Sturm sequences for 16 bosons that pair into molecules

Atoms a and molecules b are bosons with a†a + 2b†b = 16, and H = Ub†²b² + δb†b + g(b†a² + h.c.). Enclose the two lowest levels E₀ and E₁ for
  (a) U = −2, δ = −3, g = 1
  (b) U = −1, δ = −3, g = 3
  (c) U = −1, δ = 4, g = 3

Bounds are rounded outwards (lower ones down, upper ones up), and square roots are rounded up. Percentages come from the rounded numbers as printed, and are rounded up.

(a) In the states with k molecules, for k = 0 to 8, H is tridiagonal, and the squared element from k to k + 1 is cₖ = g²(k + 1)(16 − 2k)(15 − 2k). The diagonal is d = (0, −3, −10, −21, −36, −55, −78, −105, −136), and c = (240, 364, 396, 360, 280, 180, 84, 16). With √c ≤ (15.5, 19.1, 19.9, 19, 16.8, 13.5, 9.2, 4), Gershgorin gives E₀ ≥ −140. Gaussian elimination writes H − E as a sum of squares, weighted by the pivots q₀ = d₀ − E and qₖ₊₁ = dₖ₊₁ − E − cₖ/qₖ. By Sylvester's law of inertia, as many are negative as there are levels below E. They are exact fractions, shown rounded:
E | pivots (rounded) | levels below E
−137 | 137.00, 132.25, 124.25, 112.81, 97.81, 79.14, 56.73, 30.52, 0.48 | 0
−136 | 136.00, 131.24, 123.23, 111.79, 96.78, 78.11, 55.70, 29.49, −0.54 | 1
−108 | 108.00, 102.78, 94.46, 82.81, 67.65, 48.86, 26.32, −0.19, 55.35 | 1
−107 | 107.00, 101.76, 93.42, 81.76, 66.60, 47.80, 25.23, −1.33, −16.96 | 2
So −137 < E₀ < −136 and −108 < E₁ < −107. E₁ − E₀ is 29 to within 3.5%.

(b) The diagonal is d = (0, −3, −8, −15, −24, −35, −48, −63, −80), and c = (2160, 3276, 3564, 3240, 2520, 1620, 756, 144). With √c ≤ (46.5, 57.3, 59.7, 57, 50.2, 40.3, 27.5, 12), Gershgorin gives E₀ ≥ −131.7.
E | pivots (rounded) | levels below E
−120.7 | 120.70, 99.80, 79.88, 61.08, 43.66, 27.98, 14.79, 6.59, 18.85 | 0
−120.6 | 120.60, 99.69, 79.74, 60.90, 43.40, 27.54, 13.77, 2.70, −12.76 | 1
−98.6 | 98.60, 73.69, 46.15, 6.37, −434.35, 69.40, 27.26, 7.86, 0.29 | 1
−98.5 | 98.50, 73.57, 45.97, 5.97, −467.86, 68.89, 26.98, 7.48, −0.75 | 2
So −120.7 < E₀ < −120.6 and −98.6 < E₁ < −98.5. E₁ − E₀ is 22.1 to within 0.5%.

(c) The diagonal is d = (0, 4, 6, 6, 4, 0, −6, −14, −24), and c = (2160, 3276, 3564, 3240, 2520, 1620, 756, 144). With √c ≤ (46.5, 57.3, 59.7, 57, 50.2, 40.3, 27.5, 12), Gershgorin gives E₀ ≥ −111.
E | pivots (rounded) | levels below E
−98 | 98.00, 79.96, 63.03, 47.45, 33.72, 23.28, 22.40, 50.25, 71.13 | 0
−97 | 97.00, 78.73, 61.39, 44.95, 28.91, 9.84, −73.63, 93.27, 71.46 | 1
−70 | 70.00, 43.14, 0.07, −53740.40, 74.06, 35.97, 18.97, 16.14, 37.08 | 1
−69 | 69.00, 41.70, −3.57, 1073.50, 69.98, 32.99, 13.90, 0.59, −197.96 | 2
So −98 < E₀ < −97 and −70 < E₁ < −69. E₁ − E₀ is 28 to within 3.6%.